A characteristic polynomial for hard-core bosons on two triangles that share a side

The bonds ⟨ij⟩ are 1–2, 1–3, 2–3, 2–4, 3–4. N bosons, at most one to a site, have H = Σ [V nᵢnⱼ − t(bᵢ†bⱼ + bⱼ†bᵢ)]. Enclose the lowest eigenvalue E₀ for
  (a) N = 2; t = 1; V = −2
  (b) N = 2; t = 1; V = −1
  (c) N = 2; t = 1; V = 8 on 2–3 and 2 elsewhere

Bounds are rounded outwards (lower ones down, upper ones up). Percentages come from the rounded numbers as printed.

(a) No off-diagonal element is positive, so by Perron–Frobenius some ground state is nonnegative and has every symmetry. Up to the site permutations (1 4) and (2 3), the amplitudes (with their weights) are ψ₁ on 1100 (4), ψ₂ on 1001 (1), ψ₃ on 0110 (1). The weight w counts the configurations that share an amplitude. H is symmetric for the squared norm Σ wψ², and ⟨H⟩ = Σ wψ(Hψ)/Σ wψ². On the amplitudes, H acts as
  (Hψ)₁ = −3ψ₁ − ψ₂ − ψ₃
  (Hψ)₂ = −4ψ₁
  (Hψ)₃ = −4ψ₁ − 2ψ₃
The sums of the principal minors, size by size, are −3 − 2 = −5; −4 + 2 = −2; 8. So q(x) = det(x − H) = x³ + 5x² − 2x − 8.

Expand about a whole number just below the spectrum: q(−6 + u) = u³ − 13u² + 46u − 32. The roots u are real because H is Hermitian, and positive because the signs alternate. With cₖ the coefficient of uᵏ, Σ 1/u = −c₁/c₀ and Σ 1/u² = (c₁² − 2c₀c₂)/c₀², and each sum exceeds the term of the lowest root. Σ 1/u = 23/16 gives E₀ ≥ −5.3044 (Newton's step), and Σ 1/u² = (46² − 2·32·13)/32² gives E₀ ≥ −6 + 32/√1284 ≥ −5.1070. The quotient of the sums is a weighted mean of the roots, so E₀ ≤ −6 + 46·32/1284 ≤ −4.8535. The trial state ψ = (4, 3, 5) has Hψ = (−20, −16, −26) and ⟨H⟩ = (−320 − 48 − 130)/(64 + 9 + 25) = −249/49 ≤ −5.0816.

Hence −5.1070 ≤ E₀ ≤ −5.0816, a gap of 0.82% of the trial energy's depth below the best unsymmetrized configuration (at −2). Numerically (uncertified) E₀ ≈ −5.0839, so the lower bound has 91% of the slack.

(b) Now
  (Hψ)₁ = −2ψ₁ − ψ₂ − ψ₃
  (Hψ)₂ = −4ψ₁
  (Hψ)₃ = −4ψ₁ − ψ₃
The minors add to −2 − 1 = −3; −4 − 2 = −6; 4. So q(x) = x³ + 3x² − 6x − 4.

Now q(−5 + u) = u³ − 12u² + 39u − 24. Σ 1/u = 13/8 gives E₀ ≥ −4.3847, and Σ 1/u² = (39² − 2·24·12)/24² gives E₀ ≥ −5 + 24/√945 ≥ −4.2193. Their quotient gives E₀ ≤ −5 + 39·24/945 ≤ −4.0095. The trial state ψ = (4, 4, 5) has Hψ = (−17, −16, −21) and ⟨H⟩ = (−272 − 64 − 105)/(64 + 16 + 25) = −21/5 = −4.2.

Hence −4.2193 ≤ E₀ ≤ −4.2, a gap of 0.60% of the trial energy's depth below the best unsymmetrized configuration (at −1). Numerically E₀ ≈ −4.2015, so the lower bound has 92% of the slack.

(c) Now
  (Hψ)₁ = ψ₁ − ψ₂ − ψ₃
  (Hψ)₂ = −4ψ₁
  (Hψ)₃ = −4ψ₁ + 8ψ₃
The minors add to 1 + 8 = 9; −4 + 4 = 0; −32. So q(x) = x³ − 9x² + 32.

Now q(−2 + u) = u³ − 15u² + 48u − 12. Σ 1/u = 4 gives E₀ ≥ −1.7500, and Σ 1/u² = (48² − 2·12·15)/12² gives E₀ ≥ −2 + 12/√1944 ≥ −1.7279. Their quotient gives E₀ ≤ −2 + 48·12/1944 ≤ −1.7037. The trial state ψ = (5, 11, 2) has Hψ = (−8, −20, −4) and ⟨H⟩ = (−160 − 220 − 8)/(100 + 121 + 4) = −388/225 ≤ −1.7244.

Hence −1.7279 ≤ E₀ ≤ −1.7244, a gap of 0.20% of the trial energy's depth below the best unsymmetrized configuration (at 0). Numerically E₀ ≈ −1.72716, so the upper bound has 79% of the slack.